Which solvable potential comes closest to a potential that changes its power in two dimensions?

In the continuum in two dimensions, H = −∇² + V(r) (ħ = 1, mass ½), with V(r) = 30√(1 + r⁴). With n radial nodes, bound the levels (n = 0, |m| = 1), (n = 1, m = 0), (n = 0, |m| = 2) and (n = 2, m = 0) by pointwise comparison with solvable potentials. Errors, in brackets, are relative to the kinetic energy.

Bounds are rounded outwards (lower ones down, upper ones up). Errors and the gap come from the printed numbers.

Let U be V plus the centrifugal term. If U − W ≥ c everywhere, min–max puts each level above c plus W's level, and U − W ≤ c puts it below. Each c is proved in interval arithmetic, for rounded parameters. Only some of the forms tried are listed. On each side the last is the best, leaving aside any that barely improves on a simpler one. Errors are measured from the middle of the node count's interval.

For n = 0, |m| = 1, U = 30√(1 + r⁴) + 0.75/r², and a validated node count gives 42.616 < E < 42.617, with a kinetic energy near 8.04.
- The oscillator form, W = s(s − 1)/r² + b²r², has the level b(4n + 2s + 1). With s = 1.5 and b = 3.75: W = 0.75/r² + 14.0625r² and U − W ≥ 26.499, tightest at r ≈ 0.73. Adding 3.75·4 ≈ 15.000 gives E ≥ 41.49 (14%).
- From below, the search found no gain from moving s away from 1.5 in the oscillator form.
- Pseudoharmonic, with s = 2.27 and b = 5.48: W = 2.8829/r² + 30.0304r² and U − W ≤ 15.224, tightest at r ≈ 0.56. Adding 5.48·5.54 ≈ 30.359 gives E ≤ 45.59 (37%).
- The trigonometric Rosen–Morse form, W = s(s − 1)α²/sin²(αr) − bα cot(αr), has the level −b²/(2n + 2s)² + α²(n + s)² inside a wall at π/α. With α = 2.1, s = 1.9 and b = 3.77: W = 7.5411/sin²(2.1r) − 7.917 cot(2.1r) and U − W ≤ 28.592, tightest at r ≈ 0.42 and 0.94. Adding 3.99² − (3.77/3.8)² ≈ 14.936 gives E ≤ 43.53 (11%).
The gap is 25%. This is how far the two best curves lie from U:
r | 0.24 | 0.43 | 0.66 | 0.91 | 1.2
probability inside r | 2% | 15% | 50% | 85% | 98%
oscillator, below | 2.74 | 1.41 | 0.10 | 0.81 | 5.85
trigonometric Rosen–Morse, above | 3.50 | 0.02 | 0.47 | 0.02 | 8.77

For n = 1, m = 0, U = 30√(1 + r⁴) − 0.25/r², and a validated node count gives 51.68 < E < 51.69, with a kinetic energy near 13.5.
- Oscillator, with s = 0.5 and b = 4.19: W = −0.25/r² + 17.5561r² and U − W ≥ 24.32, tightest at r ≈ 0.85. Adding 4.19·6 ≈ 25.14 gives E ≥ 49.4 (17%).
- Trigonometric Rosen–Morse, with α = 2.1, s = 1.25 and b = 4.32: W = 1.378125/sin²(2.1r) − 9.072 cot(2.1r) and U − W ≤ 36.25, tightest at r ≈ 0.24 and 1.1. Adding 4.725² − (4.32/4.5)² ≈ 21.40 gives E ≤ 57.7 (45%).

For n = 0, |m| = 2, U = 30√(1 + r⁴) + 3.75/r², and a validated node count gives 50.589 < E < 50.590, with a kinetic energy near 13.0.
- Oscillator, with s = 2.5 and b = 4.19: W = 3.75/r² + 17.5561r² and U − W ≥ 24.32, tightest at r ≈ 0.85. Adding 4.19·6 ≈ 25.14 gives E ≥ 49.4 (9.2%).
- The Morse form, W = α²b²(e^(−2α(r − s)) − 2e^(−α(r − s))), has the level −α²(b − n − ½)² if b > n + ½, on the whole line, which only lowers it. With α = 0.77, s = 0.723 and b = 15.8: W = 148.011556[e^(−1.54(r − 0.723)) − 2e^(−0.77(r − 0.723))] and U − W ≥ 188.72, tightest at r ≈ 0.52 and 1.0. Adding −(0.77·15.3)² ≈ −138.792 gives E ≥ 49.92 (5.2%).
- Pseudoharmonic, with s = 3.44 and b = 5.48: W = 8.3936/r² + 30.0304r² and U − W ≤ 9.28, tightest at r ≈ 0.74. Adding 5.48·7.88 ≈ 43.18 gives E ≤ 52.5 (15%).
- Trigonometric Rosen–Morse, with α = 1.7, s = 3.13 and b = 8.55: W = 19.267341/sin²(1.7r) − 14.535 cot(1.7r) and U − W ≤ 24.719, tightest at r ≈ 0.57 and 1.0. Adding 5.321² − (8.55/6.26)² ≈ 26.448 gives E ≤ 51.17 (4.5%).

For n = 2, m = 0, U = 30√(1 + r⁴) − 0.25/r², and a validated node count gives 70.52 < E < 70.53, with a kinetic energy near 24.4.
- Oscillator, with s = 0.5 and b = 4.68: W = −0.25/r² + 21.9024r² and U − W ≥ 20.5, tightest at r ≈ 1.0. Adding 4.68·10 ≈ 46.80 gives E ≥ 67.3 (13%).
- Oscillator, with s = 0.5 and b = 5.48: W = −0.25/r² + 30.0304r² and U − W ≤ 30, tightest at r = 0. Adding 5.48·10 ≈ 54.80 gives E ≤ 84.8 (59%).
- Trigonometric Rosen–Morse, with α = 1.8, s = 1.45 and b = 7.28: W = 2.1141/sin²(1.8r) − 13.104 cot(1.8r) and U − W ≤ 42.12, tightest at r ≈ 0.23 and 1.3. Adding 6.21² − (7.28/6.9)² ≈ 37.45 gives E ≤ 79.6 (37%).

By these comparisons, the step from (n = 0, |m| = 2) up to (n = 1, m = 0) is between −1.8 and 7.8, which leaves their order open.